Two-photon Rabi model with a Kerr term: can a converged truncation be trusted?

A doublet (σz = ±1, σ₊ = σ₋† = |↑⟩⟨↓|) couples to an untruncated oscillator a. In units of a's quantum,
H = a†a + 6σz + 0.0005a†²a² + 0.45(a² + a†²)(σ₊ + σ₋).
Among the states that H connects to |0,↓⟩ (no quanta), the lowest level seems to settle when a few are kept. Is that plateau the sector's ground energy?

Bounds are rounded outwards (lower ones down, upper ones up). Gaps and percentages come from the printed numbers, and the percentage for the plateau is rounded up.

a²σ₊ annihilates |0,↓⟩, and a†²σ₊ and a†²σ₋ alternately generate |0,↓⟩, |2,↑⟩, |4,↓⟩, |6,↑⟩, |8,↓⟩, …. In this chain d(n) = ⟨n|H|n⟩ and β(n) = ⟨n−1|H|n⟩², counting sites from 0.
|4j,↓⟩: d(2j) = 4j − 6 + 0.0005(4j)(4j−1) = 0.008j² + 3.998j − 6, β(2j) = 0.2025(4j)(4j−1).
|4j+2,↑⟩: d(2j+1) = (4j+2) + 6 + 0.0005(4j+2)(4j+1) = 0.008j² + 4.006j + 8.001, β(2j+1) = 0.2025(4j+2)(4j+1).
Thus d = −6, 8.001, −1.994, 12.015, 2.028, 16.045, 6.066, 20.091, … and β = 0, 0.405, 2.43, 6.075, 11.34, 18.225, 26.73, 36.855, ….

Cut after sites 1, 2, 3, 4, 6 and 8, the chain gives the upper bounds −6.02886698, −6.03015838, −6.03028159, −6.03029310, −6.03029474 and −6.03029477.

Further along, a flat wave of alternating sign has about this energy:
n | (d(n) + d(n+1))/2 | β(n+1) | β(n+2) | mean d minus both √β
2 | 5.0105 | 6.075 | 11.34 | −0.822
4 | 9.0365 | 18.225 | 26.73 | −0.403
10 | 21.2105 | 93.555 | 111.78 | 0.966
20 | 41.8205 | 348.705 | 383.13 | 3.57
40 | 84.2405 | 1345.005 | 1411.83 | 9.99
100 | 221.1005 | 8221.905 | 8385.93 | 38.9
200 | 481.2005 | 32643.405 | 32969.43 | 119
400 | 1121.4005 | 130086.405 | 130736.43 | 399

For any weight q > 0, a link can lower the energy by at most qψ(n)² + (β/q)ψ(n−1)², by a completed square. So H ≥ diag R, with R(n) = d(n) − q(n) − β(n+1)/q(n+1) and q(0) = 0. The weights q(2j) = 0.6(4j) and q(2j+1) = 0.75(4j+2) give
R(2j) = 0.008j² + 3.998j − 6 − 0.6(4j) − 0.27(4j+1) = 0.008j² + 0.518j − 6.27,
R(2j+1) = 0.008j² + 4.006j + 8.001 − 0.75(4j+2) − 0.3375(4j+3) = 0.008j² − 0.344j + 5.4885.
So the lowest energy is E ≥ R(0) = −6.27.

Now keep up to 7 sites exact. For the tail, q(2j) = 0.625(4j) and q(2j+1) = 0.75(4j+2) give
R(2j) = 0.008j² + 3.998j − 6 − 0.625(4j) − 0.27(4j+1) = 0.008j² + 0.418j − 6.27,
R(2j+1) = 0.008j² + 4.006j + 8.001 − 0.75(4j+2) − 0.324(4j+3) = 0.008j² − 0.29j + 5.529.
Beyond site 6, R(n) ≥ R(8) = −4.47 ≥ x = −6.03031, so there the pivots of H − x, eliminated inwards by p(n) = d(n) − x − β(n+1)/p(n+1), are at least q(n). From q(7) = 10.5, rounding down:
p(6): 12.09631 − 36.855/10.5 → 8.58631
p(5): 22.07531 − 26.73/8.58631 → 18.96221
p(4): 8.05831 − 18.225/18.96221 → 7.09718
p(3): 18.04531 − 11.34/7.09718 → 16.44749
p(2): 4.03631 − 6.075/16.44749 → 3.66695
p(1): 14.03131 − 2.43/3.66695 → 13.36863
p(0): 0.03031 − 0.405/13.36863 → 0.00001
All are positive, so E ≥ −6.03031. Each row below is a separate certificate, whose pivots keep more digits than the worked ones. With S = d(0) − E ≈ 0.0303:
last site kept | lower (pivots) | upper (chain cut there) | gap/S | time
1 | −6.0311 | −6.0288 | 0.076 | 3 ms
2 | −6.03086 | −6.03015 | 0.023 | 3 ms
3 | −6.030302 | −6.030281 | 6.9e-4 | 4 ms
4 | −6.0302988 | −6.0302931 | 1.9e-4 | 4 ms
5 | −6.03029489 | −6.03029455 | 1.1e-5 | 4 ms
6 | −6.030294833 | −6.030294743 | 3.0e-6 | 5 ms

So the plateau is the lowest level, to within 0.0003% of S. The last trial state peaks on site 0, |0,↓⟩, with ⟨a†a⟩ ≈ 0.00623 and ⟨σz⟩ ≈ −0.995 (uncertified). The first bound is short by 791% of S.